Raising a lower bound one three-body moment at a time: one C–H σ bond and one C–O σ bond of ethyl formate with its O3–C4 bond stretched to 2.00 Å, with one electron removed

Ethyl formate (C₃H₆O₂, SMILES CCOC=O, with its heavy atoms numbered from the left), with its O3–C4 bond stretched from 1.32 to 2.00 Å. Bond lengths in Å: C4–H11 1.10. We keep 4 electrons in 4 localized RHF/6-31G orbitals, and freeze the other 36. Filled in the mean field: 1 = σ(C4–H11), 2 = σ(O3–C4). Empty: 3 = σ*(O3–C4), 4 = σ*(C4–H11).

Let a_p and b_p remove an up and a down electron from orbital p, and E_pq = a_p†a_q + b_p†b_q. Then H = Σ h_pq E_pq + ½ Σ (pq|rs) (E_pq E_rs − δ_qr E_ps) is defined by these rounded integrals, with h_pq = h_qp and (pq|rs) = (qp|rs) = (rs|pq). Any others are set to zero. That can drop small repulsion integrals, apart from their mean field, which we add to h. With that and the rounding, this H is only a model of the active space. Energies are in millihartree.
h11 = −2191, h22 = −1783, h33 = −1457, h44 = −1235, h12 = −68, h13 = 33, h14 = −150, h23 = 112, h24 = −29, h34 = 112
(11|11) = 699, (11|22) = 338, (11|33) = 403, (11|44) = 635, (22|22) = 578, (22|33) = 508, (22|44) = 321, (33|33) = 535, (33|44) = 381, (44|44) = 637
(12|12) = 21, (13|13) = 27, (14|14) = 153, (23|23) = 170, (24|24) = 22, (34|34) = 25
(11|12) = −24, (11|13) = 20, (11|14) = 35, (11|23) = −106, (11|24) = 46, (11|34) = 15, (22|12) = 36, (22|13) = −28, (22|14) = 56, (22|23) = 79, (22|24) = −34, (22|34) = −30, (33|12) = 28, (33|13) = −20, (33|14) = 91, (33|23) = −13, (33|24) = −24, (44|12) = −29, (44|13) = 18, (44|14) = −18, (44|23) = −92, (44|24) = 49, (44|34) = 16
(12|13) = −21, (12|14) = 28, (12|23) = −4, (12|24) = −3, (12|34) = −11, (13|14) = −9, (13|23) = 5, (13|24) = −4, (13|34) = 17, (14|23) = −39, (14|24) = −22, (14|34) = 11, (23|24) = −27, (23|34) = −32, (24|34) = −6

Here we take one electron away, and keep the same orbitals and geometry.

E₀ is the lowest energy of this finite-basis H for N↑ = 2 up and N↓ = 1 down electrons. Write u_p = a_p†a_p and d_p = b_p†b_p for the occupations. ⟨H⟩ is linear in the moments, the expectation values of normal-ordered products, which make up the reduced density matrices (RDMs). As H is real, we can take the state to be real, so that a product and its adjoint have the same moment. Minimizing ⟨H⟩ over all values of the moments that meet a chosen set of necessary conditions is a semidefinite program, and gives a lower bound (the variational 2-RDM method, or bootstrap).

The N-representability conditions that we impose are:
- Sum rules: ⟨(N↑ − 2)X⟩ = ⟨(N↓ − 1)X⟩ = 0, where X is 1, a_p†a_q or b_p†b_q.
- Products of occupations have the moments of some probability distribution over determinants. Any other moment has the box bounds ±0.5.
- The square O†O has ⟨O†O⟩ ≥ 0 for every real combination O of the operators in a chosen basis, so that their moment matrix ⟨A†B⟩ is positive semidefinite. It has a block for each way of changing N↑ and N↓: a†a (with b†b and 1), a†b, b†a, aa, ba, bb, a†a†, a†b†, b†b†, a, b, a† and b†. Complete blocks give the P (pair), Q (hole pair) and G (particle–hole) conditions.

This H is small enough to diagonalize, so we do that first. To make a trial state, we take the main kets of the exact lowest state, and optimize and round their amplitudes. This trial state, which we don't normalize, gives an upper bound. In its kets, pq creates the singlet pair a_p†b_q† + a_q†b_p†, pp creates a_p†b_p†, and a lone p creates a_p†.
ψ = 500|11 2⟩ + 105|11 3⟩ − 96|22 1⟩ − 40|13 2⟩ − 37|44 2⟩ − 34|11 4⟩ + 30|14 2⟩ + 20|33 1⟩ + 17|14 3⟩ − 15|22 3⟩ − 14|33 2⟩ + 11|22 4⟩ + 9|34 2⟩ + 5|13 4⟩ − 5|23 1⟩ − 5|44 3⟩
Its energy is U ≈ −4867.880, and its correlation energy, counted from the determinant of its most occupied natural orbitals, is 17.8. The orbitals hold 1.93, 0.99, 0.06 and 0.02 electrons. By the gap we mean U minus the lower bound, and by a gain or loss a rise or fall of the lower bound.

Let T be a product that moves one or two electrons, and let Π project on a pattern of occupations of some spin orbitals that T leaves alone, its spectators. The Cauchy–Schwarz inequality gives |⟨ΠT⟩| ≤ √(⟨ΠT†T⟩⟨ΠTT†⟩), which is the condition from a 2×2 moment matrix. For T = a1†a2, say, T†T = u2(1 − u1) and TT† = u1(1 − u2). So the right side has the probabilities of the determinants that ΠT acts on and leads to, and our distribution gives both. With one spectator for a T that moves two electrons, or two for a T that moves one, the left sides for all the patterns share a single new three-body moment z: the average of T times the spectators' occupations. Each confines z to an interval, and if the intervals don't meet, the minimizer is ruled out.

We start with these operators in the basis:
Complete blocks: aa, ba, bb, a†a†, a†b†, b†b†
The bound is then −4874.41.

At each step we add one three-body moment with its inequalities. A candidate's conflict is the highest lower end of its intervals minus the lowest upper end, which is never positive in a true state. We work it out for every new moment whose patterns can all occur. Where it is positive, we shortlist the moments with the largest conflicts, the best by a cheap score that uses ψ, and a few at random. We try each candidate by solving again, and keep the best. Those that we show or work through are picked afterwards: the winner, and a random sample of the others. Choices are made before rounding, and ties or very near ties are broken arbitrarily. Gains, losses and computed bounds follow from the rounded gaps, so a very small gain or loss shows as zero. Moments, matrix entries, weights and other diagnostics are each rounded from unrounded values, so they can disagree in the last digits, or show as zero when small. Numbers are computed in floating point unless they are called proved. Proved bounds are rounded outwards, and the windows between them come from the printed numbers, as do percentages. By the minimizer we mean the optimal moments, taken near their analytic centre if they aren't unique.

Step 1. The gap is 6.53. We try 14 candidates, and show 10.
The off-diagonal moments that lower the minimizer's energy most, relative to ψ, are ⟨a1†b1†b4a4⟩ = −0.087 (−0.068 in ψ; coefficient 306 in ⟨H⟩, counting every term with this moment), ⟨a1†a2†a4a3⟩ = −0.09 (−0.02 in ψ; coefficient 70 in ⟨H⟩), ⟨a2†a3⟩ = 0.180 (0.196 in ψ; coefficient 224 in ⟨H⟩) and ⟨a2†b1†b4a3⟩ = 0.07 (0.03 in ψ; coefficient −78 in ⟨H⟩).
The minimizer's likeliest determinants have these probabilities (and in ψ): u1u2d1 0.90 (0.90), u1u2d2 0.039 (0.033), u1u3d1 0.032 (0.040), u3u4d4 0.0044 (0.0001), u3u4d1 0.0043 (0.0005), u1u3d3 0.0030 (0.0014), u1u4d4 0.0025 (0.0000).
(a) Take T = b1†b4 and z = ⟨u1u4T⟩. The minimizer has ⟨T⟩ = 0.053 (0.0547 in ψ; coefficient −300 in ⟨H⟩), ⟨u1T⟩ = 0.058 (0.0602 in ψ; coefficient 70 in ⟨H⟩) and ⟨u4T⟩ = −0.006 (−0.0042 in ψ; coefficient −36 in ⟨H⟩).
For u1 = 1 and u4 = 1, |z| ≤ √(0.0025 × 0.0016) = 0.002.
For u1 = 1 and u4 = 0, |⟨u1T⟩ − z| ≤ √(0.00112 × 0.93) = 0.032, so 0.026 ≤ z ≤ 0.090.
For u1 = 0 and u4 = 1, |⟨u4T⟩ − z| ≤ √(0.0057 × 0.0048) = 0.005, so −0.011 ≤ z ≤ −0.001.
For u1 = 0 and u4 = 0, |⟨T⟩ − ⟨u1T⟩ − ⟨u4T⟩ + z| ≤ √(0.00044 × 0.0015) = 0.001, so −0.002 ≤ z ≤ 0.000.
The conflict is 0.027, and adding z gains 0.42.
(b) Take T = b1†b4 and z = ⟨u2u4T⟩. The minimizer has ⟨T⟩ = 0.053 (0.0547 in ψ; coefficient −300 in ⟨H⟩), ⟨u2T⟩ = 0.041 (0.048 in ψ; coefficient 112 in ⟨H⟩) and ⟨u4T⟩ = −0.006 (−0.0042 in ψ; coefficient −36 in ⟨H⟩).
For u2 = 1 and u4 = 1, |z| ≤ √(0.0013 × 0.00054) = 0.001.
For u2 = 1 and u4 = 0, |⟨u2T⟩ − z| ≤ √(0.00116 × 0.90) = 0.032, so 0.009 ≤ z ≤ 0.073.
For u2 = 0 and u4 = 1, |⟨u4T⟩ − z| ≤ √(0.0069 × 0.0059) = 0.006, so −0.012 ≤ z ≤ 0.000.
For u2 = 0 and u4 = 0, |⟨T⟩ − ⟨u2T⟩ − ⟨u4T⟩ + z| ≤ √(0.00040 × 0.032) = 0.004, so −0.022 ≤ z ≤ −0.014.
The conflict is 0.023, and adding z gains 2.67.
Other candidates:
T | spectators | conflict | gain
a1†a3 | u2, d1 | 0.032 | 0.30
a1†a3 | u4, d1 | 0.032 | 0.30
a1†a4 | u2, d1 | 0.021 | 0.29
a1†a4 | u3, d1 | 0.021 | 0.29
a1†b1†b4a4 | u2 | 0.041 | 0.96
a2†b1†b4a3 | u4 | 0.048 | 0.63
b2†b4 | u1, u3 | 0.00063 | 0.00
a1†b2†b1a4 | u2 | 0.0066 | 0.12
We keep T = b1†b4 with spectators u2 and u4.

Step 2. The gap is 3.86. We try 15 candidates, and show 11.
(a) Take T = a1†a2 and z = ⟨u3d1T⟩. The minimizer has ⟨T⟩ = 0.0190 (0.0167 in ψ; coefficient −136 in ⟨H⟩), ⟨u3T⟩ = 0.0158 (0.0132 in ψ; coefficient 46 in ⟨H⟩) and ⟨d1T⟩ = 0.0211 (0.0187 in ψ; coefficient −48 in ⟨H⟩).
For u3 = 1 and d1 = 1, |z| ≤ √(0.00413 × 0.0350) = 0.0120.
For u3 = 1 and d1 = 0, |⟨u3T⟩ − z| ≤ √(0.00348 × 0.0043) = 0.0039, so 0.0119 ≤ z ≤ 0.0197.
For u3 = 0 and d1 = 1, |⟨d1T⟩ − z| ≤ √(0.00176 × 0.0020) = 0.0019, so 0.0192 ≤ z ≤ 0.0230.
For u3 = 0 and d1 = 0, |⟨T⟩ − ⟨u3T⟩ − ⟨d1T⟩ + z| ≤ √(0.0048 × 0.00159) = 0.0028, so 0.0151 ≤ z ≤ 0.0207.
The conflict is 0.0072, and adding z gains 0.41.
(b) Take T = b1†b4 and z = ⟨u3u4T⟩. The minimizer has ⟨T⟩ = 0.0542 (0.0547 in ψ; coefficient −300 in ⟨H⟩), ⟨u3T⟩ = 0.0064 (0.0049 in ψ; coefficient 182 in ⟨H⟩) and ⟨u4T⟩ = −0.0048 (−0.0042 in ψ; coefficient −36 in ⟨H⟩).
For u3 = 1 and u4 = 1, |z| ≤ √(0.00067 × 0.0029) = 0.0014.
For u3 = 1 and u4 = 0, |⟨u3T⟩ − z| ≤ √(0.00294 × 0.0391) = 0.0107, so −0.0043 ≤ z ≤ 0.0171.
For u3 = 0 and u4 = 1, |⟨u4T⟩ − z| ≤ √(0.0054 × 0.00378) = 0.0045, so −0.0093 ≤ z ≤ −0.0003.
For u3 = 0 and u4 = 0, |⟨T⟩ − ⟨u3T⟩ − ⟨u4T⟩ + z| ≤ √(0.001766 × 0.896) = 0.0398, so −0.0924 ≤ z ≤ −0.0128.
The conflict is 0.0114, and adding z gains 0.03.
Other candidates:
T | spectators | conflict | gain
a1†a3 | u2, d1 | 0.013 | 0.05
a2†a4 | u1, d1 | 0.015 | 0.01
b1†b2 | u1, u3 | 0.0035 | 0.27
b1†b3 | u1, u2 | 0.012 | 0.32
a1†b1†b2a4 | u2 | 0.018 | 0.06
a1†b1†b2a4 | u3 | 0.018 | 0.06
a1†b1†b3a4 | u2 | 0.018 | 0.08
a1†b1†b3a4 | u3 | 0.018 | 0.08
a3†b1†b2a4 | u1 | 0.00063 | 0.00
We keep T = a1†a2 with spectators u3 and d1.

Step 3. The gap is 3.45. We try 15 candidates, and show 6.
Off the diagonal, the energy is lowered most by ⟨a1†a2†a4a3⟩ = −0.07 (−0.02 in ψ; coefficient 70 in ⟨H⟩), ⟨u2a1†a4⟩ = 0.026 (0.045 in ψ; coefficient 118 in ⟨H⟩), ⟨a1†b1†b4a4⟩ = −0.075 (−0.068 in ψ; coefficient 306 in ⟨H⟩) and ⟨a2†a3⟩ = 0.187 (0.196 in ψ; coefficient 224 in ⟨H⟩).
(a) Take T = a1†a2†a4a3 and z = ⟨d1T⟩. The minimizer has ⟨T⟩ = −0.065 (−0.02 in ψ; coefficient 70 in ⟨H⟩).
For d1 = 1, |z| ≤ √(0.00068 × 0.90) = 0.025.
For d1 = 0, |⟨T⟩ − z| ≤ √(0.0039 × 0.045) = 0.013, so −0.078 ≤ z ≤ −0.052.
The conflict is 0.027, and adding z gains 0.49.
(b) Take T = a1†b1†b2a3 and z = ⟨u4T⟩. The minimizer has ⟨T⟩ = 0.032 (0.027 in ψ; coefficient −42 in ⟨H⟩).
For u4 = 1, |z| ≤ √(0.0014 × 0.0032) = 0.002.
For u4 = 0, |⟨T⟩ − z| ≤ √(0 × 0.90) = 0.000, so 0.032 ≤ z ≤ 0.032.
The conflict is 0.030, and adding z gains 0.08.
Other candidates:
T | spectators | conflict | gain
a1†a4 | u2, d2 | 0.0065 | 0.16
a1†a4 | u3, d2 | 0.0065 | 0.16
a1†b1†b2a3 | u2 | 0.029 | 0.08
a1†b1†b3a4 | u2 | 0.017 | 0.09
We keep T = a1†a2†a4a3 with spectator d1.

Step 4. The gap is 2.961. We try 15 candidates, and show 8.
The minimizer's likeliest determinants have these probabilities (and in ψ): u1u2d1 0.90 (0.90), u1u2d2 0.038 (0.033), u1u3d1 0.034 (0.040), u2u3d1 0.0060 (0.0057), u2u4d4 0.0050 (0.0049), u3u4d1 0.0029 (0.0005), u1u2d3 0.0029 (0.0044).
(a) Take T = a1†a4 and z = ⟨u2d1T⟩. The minimizer has ⟨T⟩ = 0.0466 (0.0491 in ψ; coefficient −300 in ⟨H⟩), ⟨u2T⟩ = 0.0356 (0.045 in ψ; coefficient 118 in ⟨H⟩) and ⟨d1T⟩ = 0.0566 (0.0583 in ψ; coefficient 70 in ⟨H⟩).
For u2 = 1 and d1 = 1, |z| ≤ √(0.001713 × 0.896) = 0.0392.
For u2 = 1 and d1 = 0, |⟨u2T⟩ − z| ≤ √(0.00496 × 0.0428) = 0.0146, so 0.0210 ≤ z ≤ 0.0502.
For u2 = 0 and d1 = 1, |⟨d1T⟩ − z| ≤ √(0.00293 × 0.0345) = 0.0101, so 0.0465 ≤ z ≤ 0.0667.
For u2 = 0 and d1 = 0, |⟨T⟩ − ⟨u2T⟩ − ⟨d1T⟩ + z| ≤ √(0.00079 × 0.0040) = 0.0018, so 0.0438 ≤ z ≤ 0.0474.
The conflict is 0.0073, and adding z gains 0.066.
(b) Take T = a2†a3 and z = ⟨u1d1T⟩. The minimizer has ⟨T⟩ = 0.1903 (0.196 in ψ; coefficient 224 in ⟨H⟩), ⟨u1T⟩ = 0.1877 (0.194 in ψ; coefficient −170 in ⟨H⟩) and ⟨d1T⟩ = 0.1837 (0.189 in ψ; coefficient −212 in ⟨H⟩).
For u1 = 1 and d1 = 1, |z| ≤ √(0.03450 × 0.8958) = 0.1758.
For u1 = 1 and d1 = 0, |⟨u1T⟩ − z| ≤ √(0.00398 × 0.0428) = 0.0131, so 0.1746 ≤ z ≤ 0.2008.
For u1 = 0 and d1 = 1, |⟨d1T⟩ − z| ≤ √(0.0029 × 0.00171) = 0.0022, so 0.1815 ≤ z ≤ 0.1859.
For u1 = 0 and d1 = 0, |⟨T⟩ − ⟨u1T⟩ − ⟨d1T⟩ + z| ≤ √(0.00079 × 0.0050) = 0.0020, so 0.1791 ≤ z ≤ 0.1831.
The conflict is 0.0057, and adding z gains 0.156.
Other candidates:
T | spectators | conflict | gain
a1†a4 | u3, d1 | 0.0073 | 0.066
a2†a4 | u3, d1 | 0.012 | 0.134
b1†b4 | u1, u3 | 0.0045 | 0.036
b1†b4 | u3, u4 | 0.0091 | 0.069
a1†b1†b2a4 | u2 | 0.018 | 0.045
a1†b1†b3a4 | u3 | 0.016 | 0.045
We keep T = a2†a3 with spectators u1 and d1.

Step 5. The gap is 2.805. We try 15 candidates, and show 9.
Off the diagonal, the energy is lowered most by ⟨a1†a2†a4a3⟩ = −0.050 (−0.021 in ψ; coefficient 70 in ⟨H⟩), ⟨a2†a3⟩ = 0.188 (0.196 in ψ; coefficient 224 in ⟨H⟩), ⟨b1†b2⟩ = 0.181 (0.171 in ψ; coefficient −136 in ⟨H⟩) and ⟨a1†b1†b4a4⟩ = −0.072 (−0.068 in ψ; coefficient 306 in ⟨H⟩).
(a) Take T = a1†a4 and z = ⟨u3d1T⟩. The minimizer has ⟨T⟩ = 0.0459 (0.0491 in ψ; coefficient −300 in ⟨H⟩), ⟨u3T⟩ = 0.0089 (0.004 in ψ; coefficient 148 in ⟨H⟩) and ⟨d1T⟩ = 0.0560 (0.0583 in ψ; coefficient 70 in ⟨H⟩).
For u3 = 1 and d1 = 1, |z| ≤ √(0.00214 × 0.0361) = 0.0088.
For u3 = 1 and d1 = 0, |⟨u3T⟩ − z| ≤ √(0.00080 × 0.0039) = 0.0018, so 0.0071 ≤ z ≤ 0.0107.
For u3 = 0 and d1 = 1, |⟨d1T⟩ − z| ≤ √(0.002062 × 0.895) = 0.0430, so 0.0130 ≤ z ≤ 0.0990.
For u3 = 0 and d1 = 0, |⟨T⟩ − ⟨u3T⟩ − ⟨d1T⟩ + z| ≤ √(0.00521 × 0.0427) = 0.0149, so 0.0041 ≤ z ≤ 0.0339.
The conflict is 0.0042, and adding z gains 0.017.
(b) Take T = a1†b1†b3a4 and z = ⟨u2T⟩. The minimizer has ⟨T⟩ = 0.0196 (0.0161 in ψ; coefficient −18 in ⟨H⟩).
For u2 = 1, |z| ≤ √(0 × 0.89) = 0.0000.
For u2 = 0, |⟨T⟩ − z| ≤ √(0.000232 × 0.036) = 0.0029, so 0.0167 ≤ z ≤ 0.0225.
The conflict is 0.0167, and adding z gains 0.057.
Other candidates:
T | spectators | conflict | gain
a2†a4 | u3, d1 | 0.0089 | 0.093
b1†b2 | u1, u3 | 0.0029 | 0.210
b1†b3 | u1, u2 | 0.0087 | 0.227
b1†b4 | u1, u2 | 0.0086 | 0.061
b1†b4 | u3, u4 | 0.0086 | 0.061
a1†b1†b2a4 | u2 | 0.017 | 0.053
a1†b1†b3a4 | u3 | 0.017 | 0.057
We keep T = b1†b3 with spectators u1 and u2.

Step 6. The gap is 2.578. We try 14 candidates, and show 7.
Take T = a2†a4 and z = ⟨u1d1T⟩. The minimizer has ⟨T⟩ = −0.0534 (−0.060 in ψ; coefficient −58 in ⟨H⟩), ⟨u1T⟩ = −0.0575 (−0.062 in ψ; coefficient 36 in ⟨H⟩) and ⟨d1T⟩ = −0.0574 (−0.0592 in ψ; coefficient 92 in ⟨H⟩).
For u1 = 1 and d1 = 1, |z| ≤ √(0.002921 × 0.894) = 0.0511.
For u1 = 1 and d1 = 0, |⟨u1T⟩ − z| ≤ √(0.00085 × 0.0432) = 0.0061, so −0.0636 ≤ z ≤ −0.0514.
For u1 = 0 and d1 = 1, |⟨d1T⟩ − z| ≤ √(0.00209 × 0.0057) = 0.0035, so −0.0609 ≤ z ≤ −0.0539.
For u1 = 0 and d1 = 0, |⟨T⟩ − ⟨u1T⟩ − ⟨d1T⟩ + z| ≤ √(0.00077 × 0.0028) = 0.0015, so −0.0630 ≤ z ≤ −0.0600.
The conflict is 0.0089, and adding z gains 0.105.
Other candidates:
T | spectators | conflict | gain
a1†a3 | u4, d1 | 0.0065 | 0.100
a1†a4 | u2, d2 | 0.0042 | 0.064
b1†b4 | u3, u4 | 0.0077 | 0.070
a1†b1†b2a4 | u2 | 0.017 | 0.044
a1†b1†b2a4 | u3 | 0.017 | 0.044
a1†b1†b3a4 | u2 | 0.017 | 0.052
We keep T = a2†a4 with spectators u1 and d1.

Step 7. The gap is 2.473. We try 16 candidates, and show 6.
Off the diagonal, the energy is lowered most by ⟨a1†a2†a4a3⟩ = −0.047 (−0.021 in ψ; coefficient 70 in ⟨H⟩), ⟨a2†a3⟩ = 0.189 (0.196 in ψ; coefficient 224 in ⟨H⟩), ⟨b1†b2⟩ = 0.182 (0.171 in ψ; coefficient −136 in ⟨H⟩) and ⟨a1†b1†b4a4⟩ = −0.0711 (−0.0682 in ψ; coefficient 306 in ⟨H⟩).
The minimizer's likeliest determinants have these probabilities (and in ψ): u1u2d1 0.89 (0.90), u1u2d2 0.038 (0.033), u1u3d1 0.037 (0.040), u2u3d1 0.0059 (0.0057), u2u4d4 0.0049 (0.0049), u1u2d3 0.0040 (0.0044), u1u4d1 0.0039 (0.0041).
(a) Take T = a1†a4 and z = ⟨u2d1T⟩. The minimizer has ⟨T⟩ = 0.0502 (0.0491 in ψ; coefficient −300 in ⟨H⟩), ⟨u2T⟩ = 0.0422 (0.0449 in ψ; coefficient 118 in ⟨H⟩) and ⟨d1T⟩ = 0.0599 (0.0583 in ψ; coefficient 70 in ⟨H⟩).
For u2 = 1 and d1 = 1, |z| ≤ √(0.002003 × 0.893) = 0.0423.
For u2 = 1 and d1 = 0, |⟨u2T⟩ − z| ≤ √(0.00490 × 0.0442) = 0.0147, so 0.0275 ≤ z ≤ 0.0569.
For u2 = 0 and d1 = 1, |⟨d1T⟩ − z| ≤ √(0.00171 × 0.0371) = 0.0080, so 0.0519 ≤ z ≤ 0.0679.
For u2 = 0 and d1 = 0, |⟨T⟩ − ⟨u2T⟩ − ⟨d1T⟩ + z| ≤ √(0.00128 × 0.0035) = 0.0021, so 0.0498 ≤ z ≤ 0.0540.
The conflict is 0.0096, and adding z gains 0.276.
(b) Take T = a1†b1†b3a4 and z = ⟨u2T⟩. The minimizer has ⟨T⟩ = 0.0160 (0.01613 in ψ; coefficient −18 in ⟨H⟩).
For u2 = 1, |z| ≤ √(0 × 0.89) = 0.0000.
For u2 = 0, |⟨T⟩ − z| ≤ √(0.000108 × 0.037) = 0.0020, so 0.0140 ≤ z ≤ 0.0180.
The conflict is 0.0140, and adding z gains 0.021.
Other candidates:
T | spectators | conflict | gain
a1†a4 | u2, d2 | 0.0040 | 0.039
b1†b4 | u1, u2 | 0.0060 | 0.130
a1†b1†b3a4 | u3 | 0.014 | 0.021
a2†b1†b2a4 | u3 | 0.010 | 0.010
We keep T = a1†a4 with spectators u2 and d1.

Step 8. The gap is 2.197. We try 15 candidates, and show 10.
(a) Take T = a1†b1†b2a4 and z = ⟨u3T⟩. The minimizer has ⟨T⟩ = −0.0209 (−0.0197 in ψ; coefficient 56 in ⟨H⟩).
For u3 = 1, |z| ≤ √(0.00067 × 0.0373) = 0.0050.
For u3 = 0, |⟨T⟩ − z| ≤ √(0 × 0.89) = 0.0000, so −0.0209 ≤ z ≤ −0.0209.
The conflict is 0.0159, and adding z gains 0.038.
(b) Take T = b3†b4 and z = ⟨u2u3T⟩. The minimizer has ⟨T⟩ = −0.00731 (−0.0066 in ψ; coefficient 224 in ⟨H⟩), ⟨u2T⟩ = −0.00562 (−0.00541 in ψ; coefficient −60 in ⟨H⟩) and ⟨u3T⟩ = −0.00270 (−0.0017 in ψ; coefficient 0 in ⟨H⟩).
For u2 = 1 and u3 = 1, |z| ≤ √(0.000487 × 0.00084) = 0.00064.
For u2 = 1 and u3 = 0, |⟨u2T⟩ − z| ≤ √(0.00766 × 0.004060) = 0.00558, so −0.01120 ≤ z ≤ −0.00004.
For u2 = 0 and u3 = 1, |⟨u3T⟩ − z| ≤ √(0.00231 × 0.002002) = 0.00215, so −0.00485 ≤ z ≤ −0.00055.
For u2 = 0 and u3 = 0, |⟨T⟩ − ⟨u2T⟩ − ⟨u3T⟩ + z| ≤ √(0 × 0.000066) = 0.00000, so −0.00101 ≤ z ≤ −0.00101.
The conflict is 0.00037, and adding z gains 0.029.
Other candidates:
T | spectators | conflict | gain
a1†a3 | u2, d1 | 0.0012 | 0.007
b1†b2 | u1, u2 | 0.0035 | 0.271
b1†b4 | u1, u3 | 0.0049 | 0.050
b1†b4 | u3, u4 | 0.0053 | 0.070
a1†b1†b2a2 | u3 | 0.0026 | 0.057
a1†b1†b2a4 | u2 | 0.016 | 0.038
a1†b1†b3a4 | u2 | 0.013 | 0.022
a1†b1†b3a4 | u3 | 0.013 | 0.022
We keep T = b1†b2 with spectators u1 and u2.

Step 9. The gap is 1.926. We try 14 candidates, and show 10.
Off the diagonal, the energy is lowered most by ⟨a1†a2†a4a3⟩ = −0.040 (−0.021 in ψ; coefficient 70 in ⟨H⟩), ⟨a2†a3⟩ = 0.190 (0.196 in ψ; coefficient 224 in ⟨H⟩), ⟨b1†b2⟩ = 0.180 (0.171 in ψ; coefficient −136 in ⟨H⟩) and ⟨a1†b1†b4a4⟩ = −0.0710 (−0.0682 in ψ; coefficient 306 in ⟨H⟩).
(a) Take T = a1†a2 and z = ⟨u3d2T⟩. The minimizer has ⟨T⟩ = 0.0161 (0.0167 in ψ; coefficient −136 in ⟨H⟩), ⟨u3T⟩ = 0.0128 (0.0132 in ψ; coefficient 46 in ⟨H⟩) and ⟨d2T⟩ = −0.0027 (−0.0003 in ψ; coefficient 72 in ⟨H⟩).
For u3 = 1 and d2 = 1, |z| ≤ √(0.0012 × 0) = 0.0000.
For u3 = 1 and d2 = 0, |⟨u3T⟩ − z| ≤ √(0.00700 × 0.0408) = 0.0169, so −0.0041 ≤ z ≤ 0.0297.
For u3 = 0 and d2 = 1, |⟨d2T⟩ − z| ≤ √(0.00017 × 0.000023) = 0.0001, so −0.0028 ≤ z ≤ −0.0026.
For u3 = 0 and d2 = 0, |⟨T⟩ − ⟨u3T⟩ − ⟨d2T⟩ + z| ≤ √(0.0077 × 0.00385) = 0.0054, so −0.0114 ≤ z ≤ −0.0006.
The conflict is 0.0026, and adding z gains 0.096.
(b) Take T = a1†b2†b3a4 and z = ⟨u3T⟩. The minimizer has ⟨T⟩ = 0.0033 (0.00310 in ψ; coefficient −78 in ⟨H⟩).
For u3 = 1, |z| ≤ √(0.00028 × 0) = 0.0000.
For u3 = 0, |⟨T⟩ − z| ≤ √(0 × 0.037) = 0.0000, so 0.0033 ≤ z ≤ 0.0033.
The conflict is 0.0033, and adding z gains 0.018.
Other candidates:
T | spectators | conflict | gain
a1†a2 | u4, d2 | 0.0026 | 0.096
b1†b4 | u1, u2 | 0.0042 | 0.060
a1†b1†b3a4 | u2 | 0.013 | 0.012
a1†b1†b3a4 | u3 | 0.013 | 0.012
a2†b1†b2a4 | u3 | 0.0076 | 0.010
a1†b2†b1a2 | u3 | 0.00022 | 0.000
b3†b4 | u2, u4 | 0.0018 | 0.085
a3†b4†b3a4 | u1 | 0.00033 | 0.006
We keep T = a1†a2 with spectators u3 and d2.

Step 10. The gap is 1.830. We try 15 candidates, and show 11.
The minimizer's likeliest determinants have these probabilities (and in ψ): u1u2d1 0.89 (0.90), u1u3d1 0.038 (0.040), u1u2d2 0.038 (0.033), u2u3d1 0.0058 (0.0057), u2u4d4 0.0050 (0.0049), u1u2d3 0.0041 (0.0044), u1u4d1 0.0038 (0.0041).
(a) Take T = b1†b4 and z = ⟨u1u2T⟩. The minimizer has ⟨T⟩ = 0.0557 (0.0547 in ψ; coefficient −300 in ⟨H⟩), ⟨u1T⟩ = 0.0612 (0.0602 in ψ; coefficient 70 in ⟨H⟩) and ⟨u2T⟩ = 0.0489 (0.0485 in ψ; coefficient 112 in ⟨H⟩).
For u1 = 1 and u2 = 1, |z| ≤ √(0.002591 × 0.893) = 0.0481.
For u1 = 1 and u2 = 0, |⟨u1T⟩ − z| ≤ √(0.00160 × 0.0414) = 0.0081, so 0.0531 ≤ z ≤ 0.0693.
For u1 = 0 and u2 = 1, |⟨u2T⟩ − z| ≤ √(0.00549 × 0.0085) = 0.0068, so 0.0421 ≤ z ≤ 0.0557.
For u1 = 0 and u2 = 0, |⟨T⟩ − ⟨u1T⟩ − ⟨u2T⟩ + z| ≤ √(0.00044 × 0.0012) = 0.0007, so 0.0537 ≤ z ≤ 0.0551.
The conflict is 0.0056, and adding z gains 0.104.
(b) Take T = a1†b3†b4a2 and z = ⟨u4T⟩. The minimizer has ⟨T⟩ = 0.00184 (0.0013 in ψ; coefficient −22 in ⟨H⟩).
For u4 = 1, |z| ≤ √(0.00500 × 0.000117) = 0.00076.
For u4 = 0, |⟨T⟩ − z| ≤ √(0.000489 × 0.00152) = 0.00086, so 0.00098 ≤ z ≤ 0.00270.
The conflict is 0.00022, and adding z gains 0.001.
Other candidates:
T | spectators | conflict | gain
b1†b4 | u1, u3 | 0.0053 | 0.071
b1†b4 | u3, u4 | 0.0056 | 0.104
a1†b1†b2a4 | u2 | 0.0035 | 0.003
a1†b1†b2a4 | u3 | 0.0035 | 0.003
a1†b1†b3a4 | u3 | 0.0079 | 0.008
a2†b1†b2a4 | u3 | 0.0095 | 0.017
a2†b1†b4a4 | u1 | 0.0033 | 0.002
a2†b2†b3a3 | u1 | 0.00029 | 0.001
a1†b4†b3a4 | u3 | 0.00024 | 0.002
We keep T = b1†b4 with spectators u1 and u2.

With 10 three-body moments, the bound is −4869.606 and the gap is 1.726. We stop here to keep the program small. This is what each of the earlier moments is now worth:
T | spectators | gain when added | loss if removed now
b1†b4 | u2, u4 | 2.67 | 0.814
a1†a2 | u3, d1 | 0.41 | 0.449
a1†a2†a4a3 | d1 | 0.49 | 0.407
a2†a3 | u1, d1 | 0.156 | 0.204
b1†b3 | u1, u2 | 0.227 | 0.250
a2†a4 | u1, d1 | 0.105 | 0.403
a1†a4 | u2, d1 | 0.276 | 0.082
b1†b2 | u1, u2 | 0.271 | 0.199
a1†a2 | u3, d2 | 0.096 | 0.140
Adding all the 230 other such moments whose patterns can all occur would leave a gap of 1.016.
For comparison, complete P, Q and G conditions with our distribution over determinants but none of these inequalities would leave a gap of 0.042. Adding the T1 and T2 conditions as well, ⟨O†O + OO†⟩ ≥ 0 for every cubic O, would leave 0.036.

The sum-of-squares certificate for the conditions that we chose, rounded to rational numbers and verified in exact arithmetic, proves E₀ ≥ −4869.607.

With the trial state, we have proved −4869.607 ≤ E₀ ≤ −4867.880, a window of 1.727, or 10% of ψ's correlation energy. Our earlier diagonalization gave E₀ ≈ −4867.916, so the lower bound is off by 1.691 and the upper by 0.036.